Three Coulomb attractions of strengths 4, 3 and 6 between masses 1, 2 and 3

In the 3D continuum (ħ = 1), three particles with masses 1, 2 and 3 have
H = p₁²/2 + p₂²/4 + p₃²/6 − 4/r₁₂ − 3/r₁₃ − 6/r₂₃.
E is the bottom of the spectrum at zero total momentum.

Final and intermediate bounds are rounded outwards (lower ones down, upper ones up), with their coefficients rounded in the safe direction. Gaps come from the printed bounds.

1. Pairs. If the momentum k is conjugate to a separation r, then ak² − g/r is a hydrogen atom, so at least −g²/(4a). A sum of such terms is at least the sum of their minima. If each particle splits its kinetic energy equally among its pairs, they get a = 3/8, 1/3, 5/24, and E ≥ −(16/(3/8) + 9/(1/3) + 36/(5/24))/4 = −3637/60 ≥ −60.62.

2. Pairs at zero total momentum. Each of these momenta is conjugate to its pair's separation, and is squared using p₁ + p₂ + p₃ = 0:
k₁₂ = 0.8p₁ − p₂/5, k₁₂² = 0.8p₁² + p₂²/5 − 0.16p₃²
k₁₃ = 0.8p₁ − p₃/5, k₁₃² = 0.8p₁² − 0.16p₂² + p₃²/5
k₂₃ = 0.55p₂ − 0.45p₃, k₂₃² = −0.2475p₁² + 0.55p₂² + 0.45p₃²
The kinetic energy is at least 0.433k₁₂² + 0.311k₁₃² + 0.386k₂₃², term by term:
p₁²: 0.8·0.433 + 0.8·0.311 − 0.2475·0.386 ≤ 1/2
p₂²: 0.2·0.433 − 0.16·0.311 + 0.55·0.386 ≤ 1/4
p₃²: −0.16·0.433 + 0.2·0.311 + 0.45·0.386 ≤ 1/6
So E ≥ −(16/0.433 + 9/0.311 + 36/0.386)/4 ≥ −39.79.

3. Local energy. The positive ψ = exp(−8r₁₂/3 − 9r₁₃/4 − 7.2r₂₃) cancels every 1/r, and by Barta's inequality E is at least the least value of
Hψ/ψ = −16/3 − 27/8 − 21.6 − 6·cos θ₁ − 9.6·cos θ₂ − 5.4·cos θ₃,
where θᵢ is the triangle's angle at i. With unit vectors eᵢ along the opposite sides, taken round the triangle, Σ wᵢ cos θᵢ = w₁w₂w₃(Σ 1/wᵢ² − |Σ eᵢ/wᵢ|²)/2. Dropping the square leaves (9.6·6/5.4 + 9.6·5.4/6 + 6·5.4/9.6)/2 = 13609/1200. So E ≥ −41.65.

4. A trial state. Any state's mean energy bounds E from above. Put r₁₂ = x + y, r₁₃ = x + z, r₂₃ = y + z, with volume r₁₂r₁₃r₂₃ dx dy dz. For the weight exp(−αx − βy − γz), let Π = αβγ. In units of 1/Π³, the overlap (the integral of 1) is 2(α + β + γ)(αβ + αγ + βγ) − 4Π, and the integral of 1/r₁₂ is 2α²β² + (α + β + γ)Π. By parts, ψ = e^(−F) has ⟨p²⟩ = ⟨∇²F⟩/2. Take ψ = exp(−3r₁₂/2 − 3r₁₃/2 − 4r₂₃).
ψ² has (α, β, γ) = (6, 11, 11), Π = 726 and overlap 2·28·253 − 4·726 = 11264. 1/r₁₂ gives 2·66² + 20328 = 29040, 1/r₁₃ gives 2·66² + 20328 = 29040 and 1/r₂₃ gives 2·121² + 20328 = 49610.
Then p₁² gives (3/2)·29040 + (3/2)·29040 = 87120, p₂² gives (3/2)·29040 + 4·49610 = 242000 and p₃² gives (3/2)·29040 + 4·49610 = 242000. The kinetic energy is (1/2)·87120 + (1/4)·242000 + (1/6)·242000 = 433180/3 and the net attraction is 4·29040 + 3·29040 + 6·49610 = 500940.
Multiplying the exponents by λ gives ⟨H⟩ ≤ 12.820λ² − 44.472λ. At λ ≈ 1.734, E ≤ −44.472²/(4·12.820) ≤ −38.56.

Result: −39.79 ≤ E ≤ −38.56. Relative to the trial state's total binding, 38.56, the gaps are 57.2% (equal shares), 3.2% (tuned shares) and 8.0% (local energy). A large basis gives −38.61 (uncertified), 1.18 above the lower bound and 0.05 below the upper.

Since ⟨k²⟩ ≥ ⟨1/r⟩², step 2 also shows that the true ground state has Σ a(⟨1/r⟩ − g/(2a))² ≤ 39.79 − 38.56 = 1.23. Hence
⟨1/r₁₂⟩ lies within √(1.23/0.433) of 4/(2·0.433), so between 2.93 and 6.31; the trial state has 4.47.
⟨1/r₁₃⟩ lies within √(1.23/0.311) of 3/(2·0.311), so between 2.83 and 6.82; the trial state has 4.47.
⟨1/r₂₃⟩ lies within √(1.23/0.386) of 6/(2·0.386), so between 5.98 and 9.56; the trial state has 7.64.

Second case. Three particles with masses 1, 2 and 3 have
H = p₁²/2 + p₂²/4 + p₃²/6 − 4/r₁₂ − 4/r₁₃ − 1/r₂₃.

1. Pairs. If each particle splits its kinetic energy equally among its pairs, they get a = 3/8, 1/3, 5/24, and E ≥ −(16/(3/8) + 16/(1/3) + 1/(5/24))/4 = −358/15 ≥ −23.87.

2. Pairs at zero total momentum.
k₁₂ = 0.46p₁ − 0.54p₂, k₁₂² = 0.46p₁² + 0.54p₂² − 0.2484p₃²
k₁₃ = 0.53p₁ − 0.47p₃, k₁₃² = 0.53p₁² − 0.2491p₂² + 0.47p₃²
k₂₃ = p₂/2 − p₃/2, k₂₃² = −p₁²/4 + p₂²/2 + p₃²/2
The kinetic energy is at least 0.572k₁₂² + 0.511k₁₃² + 0.136k₂₃², term by term:
p₁²: 0.46·0.572 + 0.53·0.511 − (1/4)·0.136 ≤ 1/2
p₂²: 0.54·0.572 − 0.2491·0.511 + (1/2)·0.136 ≤ 1/4
p₃²: −0.2484·0.572 + 0.47·0.511 + (1/2)·0.136 ≤ 1/6
So E ≥ −(16/0.572 + 16/0.511 + 1/0.136)/4 ≥ −16.66.

3. Local energy. The positive ψ = exp(−8r₁₂/3 − 3r₁₃ − 1.2r₂₃) cancels every 1/r, and by Barta's inequality E is at least the least value of
Hψ/ψ = −16/3 − 6 − 0.6 − 8·cos θ₁ − 1.6·cos θ₂ − 1.2·cos θ₃,
where θᵢ is the triangle's angle at i. With unit vectors eᵢ along the opposite sides, taken round the triangle, Σ wᵢ cos θᵢ = w₁w₂w₃(Σ 1/wᵢ² − |Σ eᵢ/wᵢ|²)/2. Here that vector's length is at least 5/6 − 1/8 − 5/8 ≥ 0, so the cosine terms are largest on a line with particle 3 in the middle, where they give 8 + 1.6 − 1.2 = 8.4. So E ≥ −20.34.

4. A trial state. Take ψ = exp(−2r₁₂ − 5r₁₃/2 − 2r₂₃).
ψ² has (α, β, γ) = (9, 8, 9), Π = 648 and overlap 2·26·225 − 4·648 = 9108. 1/r₁₂ gives 2·72² + 16848 = 27216, 1/r₁₃ gives 2·81² + 16848 = 29970 and 1/r₂₃ gives 2·72² + 16848 = 27216.
Then p₁² gives 2·27216 + (5/2)·29970 = 129357, p₂² gives 2·27216 + 2·27216 = 108864 and p₃² gives (5/2)·29970 + 2·27216 = 129357. The kinetic energy is (1/2)·129357 + (1/4)·108864 + (1/6)·129357 = 113454 and the net attraction is 4·27216 + 4·29970 + 27216 = 255960.
Multiplying the exponents by λ gives ⟨H⟩ ≤ 12.457λ² − 28.102λ. At λ ≈ 1.128, E ≤ −28.102²/(4·12.457) ≤ −15.84.

Result: −16.66 ≤ E ≤ −15.84. Relative to the trial state's total binding, 15.84, the gaps are 50.7% (equal shares), 5.2% (tuned shares) and 28.4% (local energy). A large basis gives −15.95 (uncertified).

Since ⟨k²⟩ ≥ ⟨1/r⟩², step 2 also shows that the true ground state has Σ a(⟨1/r⟩ − g/(2a))² ≤ 16.66 − 15.84 = 0.82. Hence
⟨1/r₁₂⟩ lies within √(0.82/0.572) of 4/(2·0.572), so between 2.29 and 4.70; the trial state has 3.37.
⟨1/r₁₃⟩ lies within √(0.82/0.511) of 4/(2·0.511), so between 2.64 and 5.19; the trial state has 3.71.
⟨1/r₂₃⟩ lies within √(0.82/0.136) of 1/(2·0.136), so between 1.22 and 6.14; the trial state has 3.37.

Third case. Three particles with masses 1, 2 and 3 have
H = p₁²/2 + p₂²/4 + p₃²/6 − 4/r₁₂ − 4/r₁₃ − 3/r₂₃.

1. Pairs. If each particle splits its kinetic energy equally among its pairs, they get a = 3/8, 1/3, 5/24, and E ≥ −(16/(3/8) + 16/(1/3) + 9/(5/24))/4 = −502/15 ≥ −33.47.

2. Pairs at zero total momentum.
k₁₂ = 0.6p₁ − 0.4p₂, k₁₂² = 0.6p₁² + 0.4p₂² − 0.24p₃²
k₁₃ = 2p₁/3 − p₃/3, k₁₃² = 2p₁²/3 − 2p₂²/9 + p₃²/3
k₂₃ = 0.56p₂ − 0.44p₃, k₂₃² = −0.2464p₁² + 0.56p₂² + 0.44p₃²
The kinetic energy is at least 0.46k₁₂² + 0.444k₁₃² + 0.293k₂₃², term by term:
p₁²: 0.6·0.46 + (2/3)·0.444 − 0.2464·0.293 ≤ 1/2
p₂²: 0.4·0.46 − (2/9)·0.444 + 0.56·0.293 ≤ 1/4
p₃²: −0.24·0.46 + (1/3)·0.444 + 0.44·0.293 ≤ 1/6
So E ≥ −(16/0.46 + 16/0.444 + 9/0.293)/4 ≥ −25.39.

3. Local energy. The positive ψ = exp(−8r₁₂/3 − 3r₁₃ − 3.6r₂₃) cancels every 1/r, and by Barta's inequality E is at least the least value of
Hψ/ψ = −16/3 − 6 − 5.4 − 8·cos θ₁ − 4.8·cos θ₂ − 3.6·cos θ₃,
where θᵢ is the triangle's angle at i. Dropping the square leaves (8·4.8/3.6 + 8·3.6/4.8 + 4.8·3.6/8)/2 = 706/75. So E ≥ −26.15.

4. A trial state. Take ψ = exp(−3r₁₂/2 − 2r₁₃ − 5r₂₃/2).
ψ² has (α, β, γ) = (7, 8, 9), Π = 504 and overlap 2·24·191 − 4·504 = 7152. 1/r₁₂ gives 2·56² + 12096 = 18368, 1/r₁₃ gives 2·63² + 12096 = 20034 and 1/r₂₃ gives 2·72² + 12096 = 22464.
Then p₁² gives (3/2)·18368 + 2·20034 = 67620, p₂² gives (3/2)·18368 + (5/2)·22464 = 83712 and p₃² gives 2·20034 + (5/2)·22464 = 96228. The kinetic energy is (1/2)·67620 + (1/4)·83712 + (1/6)·96228 = 70776 and the net attraction is 4·18368 + 4·20034 + 3·22464 = 221000.
Multiplying the exponents by λ gives ⟨H⟩ ≤ 9.8960λ² − 30.900λ. At λ ≈ 1.561, E ≤ −30.900²/(4·9.8960) ≤ −24.12.

Result: −25.39 ≤ E ≤ −24.12. Relative to the trial state's total binding, 24.12, the gaps are 38.8% (equal shares), 5.3% (tuned shares) and 8.4% (local energy). A large basis gives −24.17 (uncertified).

In the trial state at λ = 1.561, ⟨p₁²⟩ ≈ 23.038, ⟨p₂²⟩ ≈ 28.521 and ⟨p₃²⟩ ≈ 32.785. The pair terms of step 2 then average:
12: 0.46·17.363 − 4·4.0090 ≈ −8.05, against the minimum −8.70
13: 0.444·19.949 − 4·4.3726 ≈ −8.63, against the minimum −9.01
23: 0.293·24.721 − 3·4.9030 ≈ −7.47, against the minimum −7.68